Ising model on the ABC-stacked kagome lattice, with J₁, J₂, J₃ and Y

The infinite ABC-stacked kagome lattice has sites (3,0,0), (1,1,0), (0,1,1), repeated with periods (2,0,1), (0,2,−1) and (−2,2,1), with metric R² = x² + xy + y² + 4z². Each site has a spin σ = ±1, and H = Σ J σᵢσⱼ + Σ Y σᵢσⱼσₖσₗ, counting each pair once, with couplings labelled by symmetry class. Y acts on every image of the tetrahedron (1,1,0), (−1,2,0), (0,3,0), (0,1,1) (2 per site).

class | R² | example | pairs per site
1 | 3 | (3,0,0) to (1,1,0) | 2
2 | 5 | (1,1,0) to (0,1,1) | 2
3 | 8 | (−2,1,0) to (0,1,1) | 2

Bound the ground-state energy per site, E₀, for (J₁, J₂, J₃, Y) = (3, 2, 1, 1), (5, 2, 1, −1) and (3, −2, 1, 1).

With spatial averages C = ⟨σᵢσⱼ⟩ and U = ⟨σᵢσⱼσₖσₗ⟩, the energy per site is E = 2J₁C₁ + 2J₂C₂ + 2J₃C₃ + 2YU. An inequality that holds in every state of a small cluster can be averaged over all the cluster's symmetry images. That makes it a linear constraint on these moments in any configuration, periodic or not. Below, a, b, c, … are the values on a cluster's sites, in order, and brackets give the classes of their pairs. Each step adds a constraint that the last optimum violates, and minimizes E again. The steps were picked from a wider search, with the final certificate known.

For (3, 2, 1, 1), E = 6C₁ + 4C₂ + 2C₃ + 2U. Term by term, E ≥ −14 at the moments (C₁, C₂, C₃, U) = (−1, −1, −1, −1).
On the right triangle a (2,−1,0), b (1,1,0), c (0,1,1) [ab in class 1; bc in 2; ac in 3], ⟨(a+b+c)²⟩ = 3 + 2C₁ + 2C₂ + 2C₃ ≥ 1, as the sum is odd, so L₁ = 1 + C₁ + C₂ + C₃ ≥ 0. It was −2 at the last optimum; now linear programming gives E ≥ −10 at (−1, −1, 1, −1).
On the equilateral triangle a (2,−1,0), b (3,0,0), c (1,1,0) [all pairs in class 1], (a+b+c)² ≥ 1 gives L₂ = 1 + 3C₁ ≥ 0. It was −2; now E ≥ −22/3 at (−1/3, −1, 1/3, −1).
On (1,1,0), (0,1,1), (1,2,1) [bc in 1; ab, ac in 2], (a+b+c)² ≥ 1 gives L₃ = 1 + C₁ + 2C₂ ≥ 0. It was −4/3; now E ≥ −6 at (−1/3, −1/3, −1/3, −1).
On the tetrahedron a (1,1,0), b (−1,2,0), c (0,3,0), d (0,1,1), add these lines, whose means follow the arrows:
  ac + bc → 2C₁
  ad + bd → 2C₂
  2abcd → 2U
Over 2⁴ states the least sum is −2, so L₄ = 1 + C₁ + C₂ + U ≥ 0. It was −2/3; now E ≥ −14/3 at (−1/3, −1/3, −1/3, −1/3).
The certificate is E + 14/3 = 2L₁ + (2/3)L₂ + 2L₄, in which no term is negative. From above, a search of periodic cells suggests σ = −1 only at (1,1,0), (1,−1,1), (−1,0,1), (1,0,2), (0,3,3), (0,1,4), with periods (−2,4,0), (2,0,−2), (4,0,2) (12-site cell). Per cell 16 of 24, 16 of 24 and 16 of 24 pairs are antiparallel, which matches the optimum, so E₀ = −14/3.
Relative to the ordering energy (a uniformly random configuration’s energy minus this one’s), 14/3, the gap went 200%, 114%, 57%, 29%, 0, and dropping one constraint reopens it to 29% (L₁), 29% (L₂) or 29% (L₄). For general couplings the multipliers are 2J₃ on L₁, (2J₁ − J₂ − J₃ − Y)/3 on L₂, J₂ − J₃ − Y on L₃ and 2Y on L₄. Varying J₃ alone, the proof holds for 0 ≤ J₃ ≤ 1. Below 0 the structure is beaten by σ = −1 only where x + y ≡ 0 mod 2 (3-site cell), with moments (−1/3, −1/3, 1, −1/3).

For (5, 2, 1, −1), E = 10C₁ + 4C₂ + 2C₃ − 2U. With L₁ to L₄, E ≥ −22/3 at (−1/3, −1/3, −1/3, 1).
On a (1,1,0), b (−1,2,0), c (0,3,0), d (0,1,1), e (1,2,1), add:
  de → C₁
  −(abcd + abce) → −2U
Over 2⁵ states the least sum is −1, so L₅ = 1 + C₁ − 2U ≥ 0. It was −4/3; now E ≥ −6 at (−1/3, −1/3, −1/3, 1/3).
The certificate is E + 6 = 2L₁ + 2L₂ + L₃ + L₅. Take σ = −1 only at (1,−2,0), (1,1,0), (1,−1,1), (1,0,2), (0,3,3), (0,1,4), with periods (−2,4,0), (2,0,−2), (4,0,2) (12-site cell). Per cell 16 of 24, 16 of 24 and 16 of 24 pairs are antiparallel, which matches the optimum, so E₀ = −6.
Relative to the ordering energy, 6, the gap went 22%, 0, and dropping one constraint reopens it to 22% (L₁), 67% (L₂), 22% (L₃) or 22% (L₅). The simpler choice of σ = −1 only where x + y + z ≡ 0 mod 2 (6-site cell) has moments (−1/3, 1/3, −1, 1/3), so the certificate's nonzero term is L₃ = 4/3, and it lies 4/3 above the lower bound.

For (3, −2, 1, 1), E = 6C₁ − 4C₂ + 2C₃ + 2U. With L₁ to L₅, E ≥ −10 at (−1/3, 1, −1, −1).
On the sites of L₃, (b+c−a)² ≥ 1 gives L₆ = 1 + C₁ − 2C₂ ≥ 0. It was −4/3; now E ≥ −22/3 at (−1/3, 1/3, −1, −1).
On the sites of L₅, add:
  de → C₁
  abcd + abce → 2U
Over 2⁵ states the least sum is −1, so L₇ = 1 + C₁ + 2U ≥ 0. It was −4/3; now E ≥ −6 at (−1/3, 1/3, −1, −1/3).
The certificate is E + 6 = L₂ + 2L₆ + L₇ + 2(1 + C₃). Take σ = −1 only at (1,1,0), (−1,0,1), (0,1,1), (1,0,2), (1,3,2), (0,3,3), with periods (−2,4,0), (2,0,−2), (4,0,2) (12-site cell). Per cell 16 of 24, 8 of 24 and 24 of 24 pairs are antiparallel, which matches the optimum, so E₀ = −6.
Relative to the ordering energy, 6, the gap went 67%, 22%, 0, and dropping one constraint reopens it to 44% (L₆) or 22% (L₇). Dropping just L₂ costs nothing. For general couplings the multipliers are (2J₁ + J₂ − Y)/3 on L₂, −J₂ on L₆, Y on L₇ and 2J₃ on (1 + C₃). Varying J₃ alone, the proof holds for J₃ ≥ 0. Below 0 the structure is beaten by σ = −1 only where y ≡ 1 mod 4 (6-site cell), with moments (−1/3, 1/3, 1/3, −1/3).

The searches whose results were kept took 1 s.